Weighted clusters for the spin-1/2 J–Q model on the square-kagome lattice with centred squares, J = (1, 1, 1), Q = 1

Spins 1/2 sit on the infinite square-kagome lattice with centred squares. Its 2D cell has seven sites (A1 to A4, B1, B2, C), and B1(0,−1) is B1 shifted by (0,−1) cells. Each cell's 16 bonds form three symmetry classes:
class 1, J₁ = 1: A1–B1, A1–B2, A2–B1(0,−1), A2–B2(1,0), A3–B1(0,−1), A3–B2, A4–B1, A4–B2(1,0) (making a connected net)
class 2, J₂ = 1: A1–A3, A1–A4, A2–A3, A2–A4 (making squares)
class 3, J₃ = 1: A1–C, A2–C, A3–C, A4–C (spokes, making four-arm stars)
H = Σ J Sᵢ·Sⱼ − Q Σ R counts each bond once, with Q = 1 and ħ = 1. Each cell has a term R on the ring A1–A3–A2–A4. On a ring 1–2–3–4, R = Π₁₂Π₃₄ + Π₁₄Π₂₃, with the singlet projector Πᵢⱼ = 1/4 − Sᵢ·Sⱼ. Bound the ground-state energy per site, e.

Bounds are rounded outwards (lower ones down, upper ones up). Gaps and percentages come from the printed numbers.

Let c₁, c₂, c₃ be the means of ⟨S·S⟩ over each class and r that of ⟨R⟩ over the rings. Then e = (8/7)c₁ + (4/7)c₂ + (4/7)c₃ − (1/7)r. One bond has S·S = −3/4, 1/4 at total spin 0, 1, with levels −0.75, 0.25. R lies between 0 and 3/2. Term by term, e ≥ −(16/7) × 0.75 − (1/7) × 1.5 > −1.9286.

Any state bounds e from above. These repeat a unit along the given cell vectors, perhaps with commuting or disjoint gates on top, so that interval arithmetic can evaluate them on the infinite lattice.
optimized unit | repeated by | e ≤
seven unentangled spins | (1,0) (0,1) | −0.3269
one 14-site cluster | (1,1) (1,−1) | −0.5435
one 14-site cluster joined by two 4-site gates | (1,1) (1,−1) | −0.5457

For Anderson's cluster bound, spread one cell's total couplings, 8 for c₁, 4 for c₂, 4 for c₃ and −1 for r, over the matching terms in a cluster, to make an operator W. Averaged over its symmetry copies, ⟨W⟩ = 7e in the ground state, so e ≥ λ/7 for its lowest eigenvalue λ. The weights can be tuned, and other terms added with weights that cancel over equivalent places, since neither changes that average. These are five of 32 clusters tried with tuned weights, each the best trade-off of bound and simplicity in its size range, except IV, picked as a weaker contrast:
I, a triangle with its five neighbours: A1, A4, C, B1, A2, A3, B2, B2(1,0)
II, a triangle with its five neighbours and two further sites: A1, A4, C, B1, A2, A3, B2, B2(1,0), A2(0,1), A3(0,1)
III, A1 with its five neighbours and seven further sites: A1, C, A2, A3, A4, B1, B2, B1(0,−1), B2(1,0), A3(0,1), A4(−1,0), A2(−1,0), A2(0,1)
IV, B1 with its four neighbours and eight further sites: B1, A1, A4, A2(0,1), A3(0,1), C, C(0,1), A2, A3, A1(0,1), A4(0,1), B1(0,1), B1(0,−1)
V, B1 with its four neighbours and ten further sites: B1, A1, A4, A2(0,1), A3(0,1), C, C(0,1), A2, A3, A1(0,1), A4(0,1), B2, B2(1,0), B2(0,1), B2(1,1)

The table has certified lower bounds on e, with the number of free weights in brackets. The gap is from a row's best bound to the best trial state's energy, relative to 0.5278, that state's depth below the infinite-temperature energy −1/56.
cluster | sites | bonds by class | equal weights | tuned weights | added pair terms | added four-site terms | gap | seconds
I | 8 | 6+4+4 | −0.6442 | −0.5915 (5) | −0.5858 (8) | −0.5827 (62) | 7.0% | 0.4
II | 10 | 8+5+4 | −0.6129 | −0.5794 (7) | −0.5762 (10) | −0.5684 (67) | 4.3% | 2
III | 13 | 12+6+4 | −0.5944 | −0.5642 (9) | −0.5638 (24) | not run | 3.4% | 3
IV | 13 | 8+8+8 | −0.6638 | −0.6016 (4) | −0.6008 (6) | not run | 10% | 0.9
V | 15 | 12+8+8 | −0.6116 | −0.5714 (5) | −0.5692 (8) | not run | 4.5% | 12
On III, tuned weights close 62% of the gap from −0.5944 and added pair terms 0.82%. The 10 sites of II beat the 13 of IV by 0.0324.

Number the sites of III from 1 to 13. Each row's terms share its weight evenly.
for | terms | equal weight | mean in a ground state of that W | tuned weight
c₁ | 1–6, 1–7 | 4/3 | −0.369 | 2.01
c₁ | 3–8, 3–9 | 4/3 | −0.369 | 1.71
c₁ | 4–7, 5–6 | 4/3 | −0.369 | 1.94
c₁ | 4–8, 5–9 | 4/3 | −0.369 | 1.62
c₁ | 6–10, 7–11 | 4/3 | 0.000 | 0.36
c₁ | 6–13, 7–12 | 4/3 | 0.000 | 0.36
c₂ | 1–4, 1–5 | 4/3 | 0.056 | 2.02
c₂ | 3–4, 3–5 | 4/3 | 0.056 | 1.82
c₂ | 10–13, 11–12 | 4/3 | −0.750 | 0.16
c₃ | 1–2 | 1 | −0.274 | 0.97
c₃ | 2–3 | 1 | −0.274 | 1.03
c₃ | 2–4, 2–5 | 2 | −0.274 | 2
r | 1–4–3–5 | −1 | 0.246 | −1
Equal weights let c₂ be −0.750 on 10–13 but 0.056 on the equivalent 3–4. Tuning gives these two terms the weights 0.080 and 0.91, and both means become −0.187 in a mixture of the tuned W's lowest states. For total Sᶻ = 1/2, 3/2, 5/2, 7/2, 9/2, W's lowest levels are −3.9504, −3.9504, −3.9475, −3.6269, −3.2691, and no other sector goes below the least of them. With these rounded weights, interval Cholesky factorization proves W ≥ −3.9504, so e ≥ −0.5644. The table's −0.5642 comes from a separate certificate, with the weights tuned to seven decimals.

That optimum still tells apart operators that the lattice makes equivalent. Added terms equalize the set below, the best of up to four tried, using two of the 15 further free weights.
added terms | mean beforehand | weight
S·S on 6–7 | −0.008 | 0.04
S·S on 6–9, 7–8 | 0.033 | −0.006
S·S on 8–9 | −0.147 | −0.034
The 13 earlier weights are now 1.989, 1.657, 1.946, 1.683, 0.362, 0.363, 1.992, 1.845, 0.163, 0.978, 1.025, 1.997, −1. With this rounding, W ≥ −3.9467, so e ≥ −0.5639, a gain of 0.0005. The table's −0.5638 comes from a separate certificate, with all 24 free weights tuned to seven decimals.

The best lower bound is the table's entry for III with added pair terms, whose certificate isn't printed. So −0.5638 ≤ e ≤ −0.5457, which is 0.2188 to 0.2369 below the unentangled state's −0.3269. Diagonalizing 14 sites with periods (1,1) (1,−1) gives an uncertified −0.5552.
uncertified mean | optimum of cluster III | best trial state | difference × coefficient in e
c₁ | −0.2308 | −0.1931 | 0.0431
c₂ | −0.1869 | −0.2216 | −0.0198
c₃ | −0.1472 | −0.1334 | 0.0079
r | 0.7631 | 0.8558 | −0.0132
The last column adds up to 0.0180, which differs from cluster III's gap of 0.0181 owing to rounding.

Retuning cluster III, without added terms, at other values of Q gives these bounds, beside its uncertified means:
Q | e ≥ | c₁ | c₂ | c₃ | r
0.25 | −0.5171 | −0.29 | −0.04 | −0.28 | 0.02
0.5 | −0.5200 | −0.28 | −0.08 | −0.21 | 0.48
0.75 | −0.5398 | −0.26 | −0.12 | −0.18 | 0.62
1.25 | −0.5997 | −0.08 | −0.45 | −0.01 | 1.35
1.5 | −0.6484 | −0.08 | −0.46 | −0.01 | 1.38
2 | −0.7485 | −0.06 | −0.47 | −0.004 | 1.42
Used as a trial state at another Q, the original ground state has energy e + (−(1/7)r)(Q − 1), which can't be below that row's bound. Since e ≤ −0.5457, Q = 2 gives r ≤ (−0.7485 + 0.5457)/(−1/7) ≤ 1.420 and Q = 0.5 gives r ≥ (−0.5200 + 0.5457)/(1/14) ≥ 0.359.